Free energy of a spin-1 Heisenberg cluster of six sites

Quantum spins a, b, c, d, e, f of size 1 have H = ΣJ S·S′ = a·b + a·d + a·e + b·c + b·f + c·d + d·e. With ħ and Boltzmann's constant 1, bound F = −T ln Z at T = 2.

Bounds are rounded outwards (lower ones down, upper ones up), and the gaps between them come from the printed numbers.

There are 3⁶ = 729 states. With X = S(S + 1) = 2, the means mₙ of Hⁿ over them are m₁ = 0, m₂ = ΣJ²XX′/3 = (7×2²)/3 = 28/3 and, with one triangle, ade, m₃ = (2/3)ΣΠ(JX) − ΣJ³XX′/6 = (2/3)(8) − 28/6 = 2/3. Exact integer traces give the next ones as 232, 30, 219592/27, 35854/81.

Adding angular momenta, b·(a + f) ≥ −3, (a·d + a·e + d·e) ≥ −3 and c·(b + d) ≥ −3, so H ≥ −9. Parallel spins give the ceiling 7.

Z/729 is the mean over the spectrum of φ(x) = exp(−(1/2)x), whose derivatives alternate in sign. A Gauss, Radau or Lobatto rule replaces the spectrum by a few weighted nodes with the same first K moments. It fixes none, one or both of those two ends as nodes, and the others are the roots of an orthogonal polynomial. By Hermite's remainder it overestimates Z if it has a node at −9, and otherwise underestimates it.
K = 2: Radau gives (28/271) φ(−9) + (243/271) φ(28/27) ≈ 9.301 + 0.534, so F ≥ −17.756.
   Radau gives (21/25) φ(−4/3) + (4/25) φ(7) ≈ 1.636 + 0.005, so F ≤ −14.173.
K = 3: Lobatto gives 0.04928 φ(−9) + 0.84394 φ(−58/161) + 0.1068 φ(7) ≈ 4.436 + 1.011 + 0.003, so F ≥ −16.575.
   Gauss, from the roots of 42x² − 3x − 392, gives 0.5058 φ((3 − √65865)/84) + 0.4942 φ((3 + √65865)/84) ≈ 2.289 + 0.105, so F ≤ −14.929.
K = 4: Radau, from the roots of 3037x² − 6083x − 22262, gives 0.02184 φ(−9) + 0.6247 φ(−1.885) + 0.3535 φ(3.888) ≈ 1.966 + 1.603 + 0.051, so F ≥ −15.757.
   Radau, from the roots of 329x² + 889x − 1854, gives 0.31376 φ(−4.0825) + 0.62686 φ(1.380) + (365/6147) φ(7) ≈ 2.416 + 0.314 + 0.002, so F ≤ −15.193.
K = 5: Lobatto, from the roots of 41985x² + 39151x − 263362, gives 0.011357 φ(−9) + 0.42901 φ(−3.0138) + 0.51279 φ(2.0813) + 0.04684 φ(7) ≈ 1.0223 + 1.9360 + 0.1811 + 0.0014, so F ≥ −15.473.
   Gauss, from the roots of 9125x³ − 454x² − 226789x − 1846, gives 0.188344 φ(−4.95643) + 0.62447 φ(−0.0081399) + 0.1872 φ(5.014) ≈ 2.24505 + 0.62702 + 0.01526, so F ≤ −15.304.
K = 6: Radau, from the roots of x³ − 2.36724x² − 20.2118x + 16.7855, gives 0.006429 φ(−9) + 0.28863 φ(−3.9065) + 0.5703 φ(0.7825) + 0.1346 φ(5.491) ≈ 0.579 + 2.035 + 0.386 + 0.009, so F ≥ −15.387.
   Radau, from the roots of x³ + 3.7945x² − 14.466x − 21.866, gives 0.11201 φ(−5.6664) + 0.52044 φ(−1.2400) + 0.3325 φ(3.112) + 0.03503 φ(7) ≈ 1.9041 + 0.9675 + 0.0702 + 0.0011, so F ≤ −15.342.

Twenty traces took 0.3 s. Gaps are relative to −T ln 729 − F, which is 2.17 at the last row's midpoint, and K = 11 is skipped.
K | F ≥ | F ≤ | gap
6 | −15.387 | −15.342 | 2.1%
7 | −15.3618 | −15.3519 | 0.46%
8 | −15.3567 | −15.3546 | 0.097%
9 | −15.35545 | −15.35508 | 0.017%
10 | −15.355253 | −15.355190 | 0.0029%
12 | −15.3552088 | −15.3552074 | 6.5×10⁻⁵%
For the lower bound at K = 6, the bond-by-bond floor −14 gives −15.475, and the floor −7.65 from a certified diagonalization gives −15.371.

The susceptibility has χT = tr M²e^(−H/T)/Z, with M = ΣSᶻ. The same rules bound that trace, on the spectrum weighted by M², and it is divided by the opposite bound on Z. The mean of M² over all states is ΣX/3 = 4, that of M²H is (2/9)ΣJXX′ = 56/9, and higher powers of H give 1276/27, 4696/27, 111028/81, 528824/81. With K = 12:
T | F ≥ | F ≤ | χT ≥ | χT ≤
8 | −53.313 | −53.312 | 3.299 | 3.300
4 | −27.509 | −27.508 | 2.746 | 2.747
2 | −15.356 | −15.355 | 1.997 | 1.998
1 | −10.308 | −10.306 | 1.334 | 1.338
1/2 | −8.64 | −8.54 | 0.80 | 1.28